Ground state of 21 particles with the Yukawa repulsion exp(−r)/r in a 2D harmonic trap

21 identical classical particles move in 2 dimensions, each with the energy U = ρ²/2 at distance ρ from the centre. Each of the 210 pairs adds v = exp(−r)/r, with r the straight-line distance. Enclose the lowest energy E₀ over all configurations.

Bounds are rounded outwards (lower ones down, upper ones up). Gaps come from the printed bounds.

The tangent in r² at r = 2.03 gives v ≥ 0.16271 − 0.023786r² (rounded outwards). As Σ_pairs r² ≤ 21 Σρ², each particle is left with U − 0.499506ρ² ≥ 0, and E₀ ≥ 34.1. A regular 21-gon at ρ = 1.8 has the distances 0.537, 1.061, 1.562, 2.028, 2.449, 2.815, 3.118, 3.351, 3.51, 3.59. Unrounded, they give v = 1.09, 0.326, 0.134, 0.0649, 0.0353, 0.0213, 0.0142, 0.0105, 0.00852, 0.00769, with U = 1.62, so E₀ ≤ 70.0.

The best of 600 numerical descents (one mirror line), with its particles grouped by ρ, and with distances and energies from the unrounded positions:
particles | ρ | azimuths φ (°) | nearest r | ΣU | Σv within
2 | 0.37 to 0.41 | 120 300 | 0.78 | 0.152 | 0.588
7 | 1 to 1.22 | 17 67 120 172 222 272 327 | 0.84 to 0.89 | 4.383 | 3.806
12 | 1.95 to 2.14 | 0 30 59 89 120 150 180 209 239 269 300 330 | 0.92 to 1.06 | 24.470 | 5.223
Pairs between rows add 4.432 (1 with 2), 1.689 (1 with 3), 9.330 (2 with 3). The total, verified and rounded up, gives E₀ ≤ 54.073.

Let K(x, x′) = Σ_m K_m(ρ, ρ′) cos m(φ − φ′). If each K_m is a positive semidefinite form in a few functions of ρ, then Σ_ij K, with i = j included, is a sum of squares. Subtracting it and sharing the one-body terms among the pairs gives E₀ ≥ 210 min [v − 2K(x, x′) + W(x) + W(x′)] with W = [U − K(x, x)]/20. With functions adapted to the trial configuration above, a semidefinite program picks K at sampled positions, and the minimum is then bounded rigorously on small cells, and far out by the growth of U. Its dual, the relaxed optimum, is a pair distribution that no configuration need have. The table gives its (uncertified) particle count and mean ρ in zones cut midway between the rows above. Gaps are relative to 21a|v′(a)| = 17.2, with a = 0.931 the median nearest distance.
functions for m = 0, 1, … | relaxed optimum | lower bound | gap | seconds
3 2 1 1 1 | 0.19 at 0.47, 14.37 at 1.16, 6.44 at 2.03 | 44.71 | 54% | 4.3
4 3 2 2 1 1 1 | 3.22 at 0.4, 10.41 at 1.47, 7.37 at 1.99 | 50.40 | 21% | 5.3
6 4 4 3 3 2 2 1 1 1 1 | 1.42 at 0.25, 7.87 at 1.1, 11.71 at 2 | 53.475 | 3.5% | 9.0
8 6 6 5 5 4 4 3 3 2 2 2 1 1 1 | 2.4 at 0.47, 7.05 at 1.16, 11.55 at 2.03 | 53.963 | 0.64% | 9.5
10 8 8 7 7 6 6 6 5 5 4 4 3 3 3 2 2 2 1 1 1 | 1.89 at 0.38, 7.35 at 1.12, 11.76 at 2.03 | 54.008 | 0.38% | 19

A harmonic costs nothing on a thin ring where its own sum vanishes. On the trial's largest row, the unrounded angles give Σ_ij cos m(φ − φ′) = 0.0001, 0.02, 0.0004, 0.0005, 0.01, 1×10⁻⁷, 0.03, 0.0007, 0.003, 0.44, 0.01, 142.55, 0.02, 0.84 for m = 1 to 14. Of the best kernel's gap of 0.065 (with shares from unrounded values), 15% is the trial's Σ_ij K, led by m = 0 (5%). Passing from sampled positions to whole cells loses 51%, and the rest is pairs above the minimum.

The number n of particles with ρ < 1.5625 is 9 in the trial and 9.24 in the best kernel's relaxed optimum. Once n is fixed, pairs with two, one or no particles there can have separate minima. For n = 9 a new kernel gives 36 × 0.256608 + 108 × 0.257161 + 66 × 0.257732 ≥ 54.021. One more kernel is made for n = 0 to 8 together and one for n = 10 to 21 together (70 s in all), and each n takes the best bound from any kernel, the earlier ones included:
n | E, at least
0 to 6 | 54.168
7 | 54.113
8 | 54.056
9 | 54.021
10 | 54.032
11 | 54.066
12 to 21 | 54.099
Bounds above 54.073 rule out all but n = 8 to 11 for a ground state. In all, 54.021 ≤ E₀ ≤ 54.073, a gap of 0.30% against the tangent's 116%.